Effective mass along ∇z from the ground state's density, in a hexagonal lattice with space group P6₃/m

In the infinite continuum, H = −∇² + (∇²√ρ)/√ρ has ground state √ρ, where

ρ = 1 + 0.1 C₁ − 0.25 C₂
C₁ = [sin x − sin y − sin(x − y)] sin z
C₂ = [sin(2x − y) − sin(x − 2y) − sin(x + y)] sin z

The coordinates are the phases of the reciprocal basis vectors, in which ∇² = ∂x² + ∂x∂y + ∂y² + 0.25∂z². For small k along ∇z the lowest band is φ|k|². Bound φ = m/m*, which is also a mean-field condensate's superfluid fraction at this density.

Bounds are rounded outwards (lower ones down, upper ones up). Percentages come from the printed numbers.

For periodic u, the state √ρ exp(iκ(z + u)) has energy κ²J, where J = ⟨ρ|∇(z + u)|²⟩ is a mean over the cell. The best u is exact to order κ², so φ = min J/0.25. Subdividing the cell proves 0.33 ≤ ρ ≤ 1.67, so φ ≥ 0.33. By Cauchy–Schwarz, any conserved current also gives a lower bound. A uniform one gives φ ≥ 1/⟨1/ρ⟩ ≥ 0.93, and straight streamlines (Leggett) the mean of each line's harmonic mean, φ ≥ 0.94. At fixed z, ρ averages to 1, so no u(z) improves on φ ≤ 1.

Any u has a residual r = ∇·ρ∇(z + u), and correcting it would lower J by exactly ⟨r (−∇·ρ∇)⁻¹ r⟩. Replacing ρ there by its extremes puts the minimum between J − R/0.33 and J − R/1.67, where R = ⟨r (−∇²)⁻¹ r⟩. These ten waves are needed, with −∇²f = tf:

wave | t | mean square
f₁ = [sin x − sin y − sin(x − y)] cos z | 1.25 | 3/4
f₂ = [sin(2x − y) − sin(x − 2y) − sin(x + y)] cos z | 3.25 | 3/4
f₃ = sin 2z | 1 | 1/2
f₄ = [cos x + cos y + cos(x − y)] sin 2z | 2 | 3/4
f₅ = [cos(2x − y) + cos(x − 2y) + cos(x + y)] sin 2z | 4 | 3/4
f₆ = [cos 2x + cos 2y + cos(2x − 2y)] sin 2z | 5 | 3/4
f₇ = [cos(3x − y) + cos(2x − 3y) + cos(x + 2y)] sin 2z | 8 | 3/4
f₈ = [cos(3x − 2y) + cos(2x + y) + cos(x − 3y)] sin 2z | 8 | 3/4
f₉ = [cos 3x + cos 3y + cos(3x − 3y)] sin 2z | 10 | 3/4
f₁₀ = [cos(4x − 2y) + cos(2x − 4y) + cos(2x + 2y)] sin 2z | 13 | 3/4

∇z·∇C₁ = 0.25 f₁ and ∇z·∇C₂ = 0.25 f₂. So u = 0 has r = 0.025 f₁ − 0.0625 f₂ and R = 0.025²×(3/4)/1.25 + 0.0625²×(3/4)/3.25 ≈ 0.001276, giving 0.9845 ≤ φ ≤ 0.9970. Next vary u in f₁ and f₂.

−∇·(C₁∇f₁) = (3/8) f₃ − (1/2) f₄ + f₅ − (5/8) f₆
−∇·(C₂∇f₁) = −(3/4) f₇ + (3/4) f₈
−∇·(C₁∇f₂) = −(5/4) f₇ + (5/4) f₈
−∇·(C₂∇f₂) = (3/8) f₃ − f₅ + (5/2) f₉ − (13/8) f₁₀

With coefficients c₁ and c₂, J = 0.25 − 0.0375 c₁ + 0.09375 c₂ + 0.9375 c₁² + 2.4375 c₂². Near its minimum, u = 0.02 f₁ − 0.019 f₂ has J ≈ 0.248724 and
r = −0.00075 f₂ − 0.00253125 f₃ + 0.001 f₄ + 0.00275 f₅ + 0.00125 f₆ − 0.006125 f₇ + 0.006125 f₈ − 0.011875 f₉ + 0.00771875 f₁₀.
Then R ≈ 2.64×10⁻⁵ (its largest parts being 40% from f₉, 13% from f₇ and 13% from f₈), so 0.99457 ≤ φ ≤ 0.99484. The best u has the symmetry of ∇z·∇ρ, and all such waves up to a cutoff give:

symmetrized waves in u | J/0.25 ≤ | φ ≥ | φ ≤ | width/(1 − φ) | time
5 with t ≤ 3.25 | 0.99488 | 0.99459 | 0.99483 | 4.6% | 0.9 ms
11 with t ≤ 5.25 | 0.99488 | 0.99460 | 0.99482 | 4.2% | 0.6 ms
26 with t ≤ 10 | 0.994797 | 0.994739 | 0.994786 | 0.90% | 5 ms
58 with t ≤ 18 | 0.9947790 | 0.9947698 | 0.9947772 | 0.14% | 2 ms
128 with t ≤ 30 | 0.99477566 | 0.99477505 | 0.99477554 | 0.0094% | 7 ms
289 with t ≤ 51.25 | 0.99477543 | 0.99477539 | 0.99477543 | 0.00077% | 16 ms

So 1.00525200 ≤ m*/m ≤ 1.00525205. Second order in ρ − 1 gives 1 − 0.001276/0.25, which is provably too high, by about 2.3% of 1 − φ. Along ∇x, φ lies in [0.97406, 0.97408], so that direction is heavier.

Changing the modulation gives:

ρ | second order | certified φ
1 + 0.05 C₁ − 0.125 C₂ | 0.99872 | [0.99871, 0.99872]
1 − 0.25 C₂ | 0.99639 | [0.99630, 0.99631]
1 + 0.1 C₁ | 0.99850 | [0.99849, 0.99850]